Handy–Bessis bounds for the double well x⁸ − 0.1x⁶

A particle on the whole line has H = ½p² + V, with V = x⁸ − 0.1x⁶ and ħ = m = 1. V has local minima of −1.05×10⁻⁵ at x ≈ ±0.274; a local maximum of 0 at x = 0. Bound the lowest level, E₀.

Bounds, including derived ones, are rounded outwards (lower ones down, upper ones up). Widths come from the printed numbers.

The lowest state has no node, so μₜ = ∫xᵗψ dx are the moments of a positive measure. For a test function h, (H − E)h = R with
  R = −0.5h″ + (x⁸ − 0.1x⁶ − E)h.
At E = E₀, ∫Rψ dx = 0. Taking h = xᵗ for even t gives
  μₜ₊₈ − 0.1μₜ₊₆ − Eμₜ − 0.5t(t − 1)μₜ₋₂ = 0
With μ₀ = 1, in terms of E, μ₂, μ₄ and μ₆,
  μ₈ = E + 0.1μ₆
  μ₁₀ = 1 + 0.1E + Eμ₂ + 0.01μ₆
  μ₁₂ = 0.1 + 0.01E + 6μ₂ + 0.1Eμ₂ + Eμ₄ + 0.001μ₆
  μ₁₄ = (100 + 10E + 6000μ₂ + 100Eμ₂ + 150000μ₄ + 1000Eμ₄ + μ₆ + 10000Eμ₆)/10000
  μ₁₆ = (100 + 10E + 100000E² + 6000μ₂ + 100Eμ₂ + 150000μ₄ + 1000Eμ₄ + 2800001μ₆ + 20000Eμ₆)/100000

Their Hankel matrix must be positive. For instance,
  μ₄μ₈ − μ₆² = Eμ₄ + 0.1μ₄μ₆ − μ₆² ≥ 0
  μ₆μ₁₀ − μ₈² = −E² + μ₆ − 0.1Eμ₆ + Eμ₂μ₆ ≥ 0
Where that fails, some h has R > 0, which the integral above forbids at E₀. At E = 0.4,
  h = x⁴ − 7x² + 13
  h″ = 12x² − 14
  R = x¹² − 7.1x¹⁰ + 13.7x⁸ − 1.3x⁶ − 0.4x⁴ − 3.2x² + 1.8
R is positive, with minimum 0.59 at x ≈ ±0.698. As h > 0 too, the local energy E + R/h exceeds E, and E₀ > 0.4 (Barta).
At E = 0.62,
  h = x⁶ + 2x⁴ − 27x² + 43
  h″ = 30x⁴ + 24x² − 54
  R = x¹⁴ + 1.9x¹² − 27.2x¹⁰ + 45.7x⁸ − 4.92x⁶ − 16.24x⁴ + 4.74x² + 0.34
R is positive, with minimum 0.076 at x ≈ ±0.717. Also h > 0, so E₀ > 0.62.
At E = 0.9,
  h = x⁶ − 13x⁴ + 56x² − 63
  h″ = 30x⁴ − 156x² + 112
  R = x¹⁴ − 13.1x¹² + 57.3x¹⁰ − 68.6x⁸ + 5.4x⁶ − 3.3x⁴ + 27.6x² + 0.7
R is positive, with minimum 0.70 at x = 0. Here h changes sign at x ≈ ±1.31. Kept only where h < 0, so that hR < 0, the test function is a trial state of energy below E, so E₀ < 0.9.
At E = 0.75,
  h = x⁸ − 6x⁶ + 54x² − 79
  h″ = 56x⁶ − 180x⁴ + 108
  R = x¹⁶ − 6.1x¹⁴ + 0.6x¹² + 54x¹⁰ − 85.15x⁸ − 15.6x⁶ + 90x⁴ − 40.5x² + 5.25
R is positive, with minimum 0.19 at x ≈ ±0.525. Here h changes sign at x ≈ ±1.51, so E₀ < 0.75.
The table has the best bounds found as more moments are used, each with an exactly checked h. Diagonalization guides the search for E. The interval's width is relative to the first excitation energy, E₁ − E₀ ≈ 1.99.

moments up to | largest parity block | E₀ | width | seconds
x⁸ | 3 | ≥ −0.01 | — | 0.03
x¹⁰ | 3 | ≥ −0.01 | — | 0.03
x¹² | 4 | ≥ 0.51 | — | 0.04
x¹⁴ | 4 | [0.641, 0.87] | 0.12 | 0.04
x¹⁶ | 5 | [0.641, 0.736] | 0.048 | 0.05
x²⁰ | 6 | [0.683, 0.707] | 0.012 | 0.06
x²⁴ | 7 | [0.6862, 0.6917] | 0.0028 | 0.08
x²⁸ | 8 | [0.69078, 0.6917] | 4.6×10⁻⁴ | 0.09
x³² | 9 | [0.69080, 0.690951] | 7.6×10⁻⁵ | 0.09
x⁴⁰ | 11 | [0.6909146, 0.6909176] | 1.5×10⁻⁶ | 0.2

Any positive factor may multiply both the measure and the test function, which changes the recursion. With moments up to x¹⁴, and factors scaled to the diagonalized state's size:

factor | E₀ | width
exp(−0.4x²) | [0.61, 0.91] | 0.15
exp(−x²) | [0.50, 0.78] | 0.14
exp(−3x²) | [0.60, 1.08] | 0.24
exp(−0.3x⁴) | [0.52, 0.77] | 0.13
exp(−x⁴) | [−176.70, 0.83] | 89
exp(−2x⁴) | ≤ 1.08 | —

None of these factors narrows the interval.

E₀ is concave in the coefficient of x⁶ in V, with slope ⟨x⁶⟩. The same method gives E₀ ≥ 0.68686 at −0.13 and E₀ ≥ 0.6949152 at −0.07. The chords to E₀ ≤ 0.6909176 at −0.1 put ⟨x⁶⟩ in [0.1332, 0.1353], and diagonalization gives 0.1342.

Let E* be the lowest level for odd states. With test functions x h,
  R = −0.5h″ − x⁻¹h′ + (x⁸ − 0.1x⁶ − E)h
  μₜ₊₈ − 0.1μₜ₊₆ − Eμₜ − 0.5t(t + 1)μₜ₋₂ = 0
  μ₈ = E + 0.1μ₆
  μ₁₀ = 3 + 0.1E + Eμ₂ + 0.01μ₆
  μ₁₂ = 0.3 + 0.01E + 10μ₂ + 0.1Eμ₂ + Eμ₄ + 0.001μ₆
At E = 2.55,
  h = x¹⁰ − 10x⁸ + 23x⁶ + 100x⁴ − 505x² + 590
  h′ = 10x⁹ − 80x⁷ + 138x⁵ + 400x³ − 1010x
  h″ = 90x⁸ − 560x⁶ + 690x⁴ + 1200x² − 1010
  R = x¹⁸ − 10.1x¹⁶ + 24x¹⁴ + 97.7x¹² − 517.55x¹⁰ + 611x⁸ + 242.35x⁶ − 738x⁴ + 287.75x² + 10.5
R is positive, with minimum 2.0 at x ≈ ±0.912. Also h > 0, so E* > 2.55.
At E = 2.77,
  h = x⁸ − 3x⁶ − 17x⁴ + 83x² − 93.4
  h′ = 8x⁷ − 18x⁵ − 68x³ + 166x
  h″ = 56x⁶ − 90x⁴ − 204x² + 166
  R = x¹⁶ − 3.1x¹⁴ − 16.7x¹² + 84.7x¹⁰ − 104.47x⁸ − 18.35x⁶ + 110.09x⁴ − 59.91x² + 9.718
R is positive, with minimum 0.28 at x ≈ ±0.608. Here h changes sign at x ≈ ±1.58, so E* < 2.77.
Moments up to x⁴⁰ put E* in [2.6853792, 2.685389], and E* − E₀ in [1.9944616, 1.9944744].